Classical Heisenberg spins on the lattice of corner-sharing octahedra, with J₁ and J₂′

The infinite lattice of corner-sharing octahedra consists of the integer points (x, y, z) with exactly one odd coordinate, with metric R² = x² + y² + z². Each site has a classical unit vector S in three dimensions, and H = Σ J Sᵢ·Sⱼ, counting each pair once, with couplings labelled by symmetry class.

class | R² | example | pairs per site
1 | 2 | (1,0,0) to (0,1,0) | 4
2′ | 4 | (−1,0,0) to (1,0,0), ends share 4 class-1 neighbours | 1

Bound the ground-state energy per site, E₀, for (J₁, J₂′) = (5, 3), (1, 1), (−4, 1) and (2, 1).

The Luttinger–Tisza method relaxes |S| = 1 on every site to ⟨|S|²⟩ = 1 on average. The energy is then a quadratic form in Fourier modes, so E₀ ≥ min λ(k), where λ is the lowest eigenvalue of Λ = ½ Σ J e^(ik·r), summed over the separations r from one sublattice to another. Here k·r = ux + vy + wz, and the sublattices are those of (0,0,1), (0,1,0) and (1,0,0). The nonzero upper entries are
Λ₁₁ = J₂′ cos 2w
Λ₁₂ = 2J₁ cos v cos w
Λ₁₃ = 2J₁ cos u cos w
Λ₂₂ = J₂′ cos 2v
Λ₂₃ = 2J₁ cos u cos v
Λ₃₃ = J₂′ cos 2u

Symmetric points of the zone, with some exact eigenvalues, are:
k₁ = (0°, 0°, 0°): J₂′ − 2J₁ (×2), 4J₁ + J₂′
k₂ = (90°, 0°, 0°): −J₂′, J₂′ − 2J₁, 2J₁ + J₂′
k₃ = (90°, 90°, 0°): −J₂′ (×2), J₂′
k₄ = (90°, 90°, 90°): −J₂′ (×3)

For (5, 3), in terms of each class's mean C = ⟨Sᵢ·Sⱼ⟩, the energy per site is E = 20C₁ + 3C₂′ ≥ −23. A squared sum of the spins a, b, c, … of a cluster is never negative, and averaging it over the cluster's symmetry images constrains these means. Brackets give the classes of its pairs.
On the 5-site cluster a (0,−1,0), b (−1,0,0), c (1,0,0), d (0,1,0), e (0,0,1) [ab, ac, ae, bd, be, cd, ce, de in class 1; ad, bc in 2′], ⟨|a + b + c + d + 2e|²⟩ = 8 + 24C₁ + 4C₂′, so L₁ = 2 + 6C₁ + C₂′ ≥ 0. So E + 7 = (10/3)L₁ + (1/3)(1 − C₂′) ≥ 0.
In floating point, λ = −7, −7, −3, −3 at the symmetric points. The least found is −7, at k₁ and k₂.
Coplanar spins at azimuth k·r + φ on the site at r (one φ for each sublattice), with k = (0°, 0°, 0°), φ = (0°, −120°, 120°), all at polar angle 90° (as whenever none is given), have C = (−1/2, 1) and E = −7. So E₀ = −7. Relative to the size of the upper bound, the gaps were 229% (bonds) and 0 (squares). The lower bound used only ⟨|S|²⟩ = 1, so it holds for every mode. The uniform mode has eigenvalue 23, so at magnetization M, E ≥ −7 + 30M², and a field h ≥ 60, which adds −hM, saturates the spins.

For (1, 1), E = 4C₁ + C₂′ ≥ −5.
On the regular octahedron a (0,0,−1), b (0,−1,0), c (−1,0,0), d (1,0,0), e (0,1,0), f (0,0,1) [ab, ac, ad, ae, bc, bd, bf, ce, cf, de, df, ef in 1; af, be, cd in 2′], ⟨|a + b + c + d + e + f|²⟩ = 6 + 24C₁ + 6C₂′, so L₂ = 1 + 4C₁ + C₂′ ≥ 0. So E + 1 = L₂ ≥ 0.
Here λ = −1, −1, −1, −1 at the symmetric points. The least found is −1, at every k sampled.
Coplanar spins with k = (0°, 0°, 0°), φ = (0°, 120°, −120°) have C = (−1/2, 1) and E = −1. So E₀ = −1. The gaps were 400% (bonds) and 0 (squares).

For (−4, 1), E = −16C₁ + C₂′ ≥ −17.
On (−1,0,0), (1,0,0), (0,1,0) [ac, bc in 1; ab in 2′], ⟨|2c − a − b|²⟩ = 6 − 8C₁ + 2C₂′, so L₃ = 3 − 4C₁ + C₂′ ≥ 0. So E + 15 = L₃ + 12(1 − C₁) ≥ 0.
Here λ = −15, −7, −1, −1 at the symmetric points. The least found is −15, at k₁.
Collinear spins with k = (0°, 0°, 0°), φ = (0°, 0°, 0°) have C = (1, 1) and E = −15. So E₀ = −15. The gaps were 13% (bonds) and 0 (squares).

For (2, 1), E = 8C₁ + C₂′ ≥ −9. Better, E + 3 = 2L₂ + (1 − C₂′) ≥ 0.
Here λ = −3, −3, −1, −1 at the symmetric points. The least found is −3, at k₁ and k₂.
Coplanar spins with k = (0°, 0°, 0°), φ = (0°, 120°, −120°) have C = (−1/2, 1) and E = −3. So E₀ = −3. The gaps were 200% (bonds) and 0 (squares).